The transverse-field Ising model on a strip of 12 edge-sharing triangles, at Γ = 4

With Pauli matrices on 14 sites, H = C − Γ Σ Xᵢ and C = Σ J ZᵢZⱼ over 25 bonds:
J = 2 on 2–4, 3–4, 5–6, 10–11, 12–13
J = 1 on 1–3, 2–3, 3–5, 5–7, 6–7, 6–8, 7–8, 8–10, 9–10, 10–12, 13–14
J = −1 on 1–2, 4–5, 4–6, 7–9, 8–9, 9–11, 11–12, 11–13, 12–14
Bound the lowest energy E₀.

Bounds are rounded outwards (lower ones down, upper ones up), and the values g(b) are rounded down before they are summed. Errors come from the printed bounds.

C is least, −18, in 22 configurations, such as {3,6,7,10,13} down, which frustrates 2–4, 4–6, 6–7, 7–9, 11–13. So −18 − 14×4 = −74 ≤ E₀ ≤ −56, the energy with every X = 1. Give each site half of its bonds' energy, of size at most ½Σ|J|. Xᵢ anticommutes with that, so E₀ ≥ −2×√(4² + 1²) − 5×√(4² + 2²) − 6×√(4² + 2.5²) − √(4² + 3²) ≥ −63.909.

No off-diagonal element is positive, so E₀ ≥ min Hψ/ψ over configurations, for any ψ > 0 (Barta). Take ψ = r^(C/2) with r = 0.892. If flipping site i raises C by 2bᵢ, then Hψ/ψ = Σ g(bᵢ) with g(b) = −b/2 − 4×0.892ᵇ, which is at least −5.015 at b = 6, −4.759 at 5, −4.533 at 4, −4.339 at 3, −4.183 at 2, −4.068 at 1, −4 at 0, −3.985 at −1, −4.028 at −2, −4.136 at −3, −4.319 at −4, −4.584 at −5, −4.941 at −6. The worst configuration at 8 of the 20 values of C:
C | configurations | down spins of the worst | Hψ/ψ
−18 | 22 | {3,6,7,10,13} | 4g(5) + g(4) + g(3) + 4g(2) + g(1) + 3g(0) ≥ −60.708
−16 | 70 | {1,2,4,5,10,13} | 4g(5) + g(4) + g(3) + 3g(2) + 4g(0) + g(−1) ≥ −60.442
−14 | 180 | {1,4,5,6,7,10,13} | g(6) + 2g(5) + g(4) + 2g(3) + 3g(2) + 2g(0) + 2g(−1) + g(−2) ≥ −60.291
−6 | 1356 | {1,2,4,10,13} | 2g(5) + g(4) + 2g(3) + 3g(2) + 2g(0) + 2g(−2) + 2g(−5) ≥ −60.502
0 | 2004 | {2,3,4,10,13} | 2g(5) + g(4) + g(3) + 2g(2) + 2g(0) + g(−1) + g(−2) + g(−3) + g(−4) + g(−5) + g(−6) ≥ −60.749
2 | 1844 | {1,5…9,11,13} | 2g(4) + 2g(3) + g(2) + g(1) + 2g(0) + g(−1) + g(−2) + g(−3) + g(−4) + g(−5) + g(−6) ≥ −59.988
8 | 952 | {2,3,4,9,10,13} | g(5) + g(3) + 2g(2) + g(1) + g(0) + g(−1) + g(−2) + g(−3) + 3g(−4) + g(−5) + g(−6) ≥ −60.163
20 | 8 | {1,5,6,7,8,10,11} | 2g(0) + 3g(−1) + g(−2) + g(−3) + 4g(−4) + 2g(−5) + g(−6) ≥ −59.504
The other 12 values of C give at least −60.484, so Barta's bound is E₀ ≥ −60.749.

The eigenvector certifies −58.46191 ≤ E₀ ≤ −58.46190. It has mean X ≈ 0.96, and weight ≈ 0.011 on the 22 minima of C. Optimized Barta and Rayleigh bounds, with sizes counted after symmetry, and errors from that upper end relative to the 2.4619 that it gains below −56:
  log ψ ∝ C (1 parameter): −60.726 (92%) and −58.434 (1.1%)
  a weight per bond (25 parameters, 0.5 s): −59.316 (35%) and −58.4521 (0.40%)
  + ZᵢZⱼ at distance 2 (46 parameters, 2 s): −58.684 (9.0%) and −58.46151 (0.016%)
  + all ZᵢZⱼ (91 parameters, 5 s): −58.609 (6.0%) and −58.46168 (<0.01%)
  + any function of each bᵢ (120 parameters, 11 s): −58.490 (1.1%) and −58.46189 (<0.01%)
Minimizing ⟨H⟩ subject only to ⟨O†O⟩ ≥ 0 needs no enumeration. It gives −58.540 (3.2%; 287 moments) with O spanned by 1 and single Paulis and −58.540 (3.2%; 808 moments, 0.1 s) with bond ZZ too.

The two simple lower bounds at other fields, each retuned, with wC shared out among the sites and the rest bounded by C's minimum:
Γ | w | anticommutation ≥ | r | Barta ≥ | E₀ ≤
0.25 | 0.1 | −20.86 | 0.56 | −19.33 | −18.79
1 | 0.35 | −29.35 | 0.727 | −25.32 | −22.98
3 | 1 | −52.03 | 0.864 | −47.95 | −45.26
10 | 1 | −143.38 | 0.9526 | −142.08 | −140.99